Sharing the kinetic energy among the terms of the potential −4/r − 0.5/√r + r⁴

In the continuum in three dimensions, H = −∇² + V(r) (ħ = 1, mass ½), with V(r) = −4/r − 0.5/√r + r⁴. Bound the lowest level E for ℓ = 0, ℓ = 2 and ℓ = 4 by splitting H into three one-term problems. Errors, in brackets, are relative to the kinetic energy.

Bounds are rounded outwards (lower ones down, upper ones up), and the scaled levels ε are rounded down. Errors come from the printed numbers.

Give each term a share x of T = −∇². The lowest level of a sum is at least the sum of the lowest levels, which by scaling are 16ε/x for −4/r, 0.5^(4/3) ε/x^(1/3) for −0.5/√r and x^(2/3) ε for r⁴. Each ε is the level for coefficients of unit size. It depends on λ, where the centrifugal term is (λ² − ¼)/r². For −1/r, ε = −1/(1 + 2λ)². Validated node counts bound ε from below in the other cases. The best shares make ⟨T⟩ equal in the pieces' own ground states. Next, λ²/r² can have its own shares y, so that a piece's kinetic part is proportional to x(−d²/dr² − 1/(4r²)) + yλ²/r², and its own λ is λ√(y/x). The best y make the pieces agree on ⟨1/r²⟩ too. Moments are uncertified, as is a piece's slack, which is its energy in the true state minus its lowest level. Errors are measured from the middle of the true level's interval.

For ℓ = 0, λ = 0.5, and the true level has −4.1047 < E < −4.1046, ⟨T⟩ ≈ 5.72 and ⟨1/r²⟩ ≈ 10.6. With ε = −0.25, −0.438042 and 3.79967, equal shares give −12.000 − 0.251 + 1.827, or E ≥ −10.43 (111%), and ⟨T⟩ ≈ 36.0, 0.251 and 3.65. Shares 0.8626, 0.0334 and 0.104 give −4.637 − 0.540 + 0.840, or E ≥ −4.34 (4.1%), with ⟨T⟩ ≈ 5.38, 5.39 and 5.39, and ⟨1/r²⟩ ≈ 10.8, 9.55 and 6.50. With both kinds of share:
term | x | y | own λ | ε | level | ⟨1/r²⟩ | share of slack
−4/r | 0.773 | 0.929 | 0.54814 | −0.227565 | −4.710 | 10.6 | 36%
−0.5/√r | 0.037 | 0.0279 | 0.43418 | −0.455951 | −0.543 | 10.6 | 1%
r⁴ | 0.19 | 0.0431 | 0.23814 | 3.0187 | 0.998 | 10.6 | 63%
This sums to E ≥ −4.26 (2.7%), so y removes 34% of the error. The radial function exp(−½r/b) has ⟨H⟩ ≈ 0.25/b² − 2/b − 0.332335/√b + 360b⁴. At b = 0.199 that is 6.313 − 10.050 − 0.745 + 0.565, so E ≤ −3.91 (3.4%). The radial function exp(−½(r/b)^1.2) has ⟨H⟩ ≈ 0.467023/b² − 2.71637/b − 0.390473/√b + 68.1016b⁴. At b = 0.282 that is 5.8727 − 9.6325 − 0.7353 + 0.4307, so E ≤ −4.064 (0.71%).

For ℓ = 2, λ = 2.5, and the true level has 6.8844 < E < 6.8845, ⟨T⟩ ≈ 7.95 and ⟨1/r²⟩ ≈ 0.900. With ε = −1/36, −0.221506 and 10.8424, equal shares give −1.333 − 0.127 + 5.212, or E ≥ 3.75 (39%), and ⟨T⟩ ≈ 4.00, 0.127 and 10.4. Shares 0.236, 0.0149 and 0.7491 give −1.883 − 0.357 + 8.943, or E ≥ 6.70 (2.3%), with ⟨T⟩ ≈ 7.98, 7.99 and 7.96, and ⟨1/r²⟩ ≈ 1.06, 1.03 and 0.863. With both kinds of share:
term | x | y | own λ | ε | level | ⟨1/r²⟩
−4/r | 0.07 | 0.293 | 5.1148 | −0.0079301 | −1.8126 | 0.902
−0.5/√r | 0.0066 | 0.0182 | 4.1515 | −0.166837 | −0.3530 | 0.901
r⁴ | 0.9234 | 0.6888 | 2.1592 | 9.52774 | 9.0348 | 0.903
This sums to E ≥ 6.869 (0.19%), so y removes 92% of the error. The radial function r² exp(−½(r/b)^2.1) has ⟨H⟩ ≈ 3.91951/b² − 2.53434/b − 0.393712/√b + 12.4414b⁴. At b = 0.702 that is 7.9535 − 3.6102 − 0.4699 + 3.0215, so E ≤ 6.895 (0.13%).

For ℓ = 4, λ = 4.5, and the true level has 16.08495 < E < 16.08496, ⟨T⟩ ≈ 13.4 and ⟨1/r²⟩ ≈ 0.529. With ε = −0.01, −0.159171 and 19.3012, equal shares give −0.48 − 0.09 + 9.28, or E ≥ 8.7 (55%), and ⟨T⟩ ≈ 1.44, 0.0911 and 18.6. Shares 0.109, 0.00789 and 0.88311 give −1.468 − 0.317 + 17.766, or E ≥ 15.98 (0.78%), with ⟨T⟩ ≈ 13.5, 13.4 and 13.4, and ⟨1/r²⟩ ≈ 0.599, 0.582 and 0.523. With both kinds of share:
term | x | y | own λ | ε | level | ⟨1/r²⟩
−4/r | 0.025 | 0.126 | 10.102 | −0.00222396 | −1.42333 | 0.532
−0.5/√r | 0.0027 | 0.0091 | 8.2614 | −0.110223 | −0.31413 | 0.529
r⁴ | 0.9723 | 0.8649 | 4.2442 | 18.1552 | 17.81837 | 0.529
This sums to E ≥ 16.0809 (0.030%), so y removes 96% of the error. The radial function r⁴ exp(−½(r/b)^2.3) has ⟨H⟩ ≈ 7.872648/b² − 2.17199/b − 0.366316/√b + 17.2123b⁴. At b = 0.766 that is 13.41724 − 2.83550 − 0.41854 + 5.92590, so E ≤ 16.0891 (0.031%).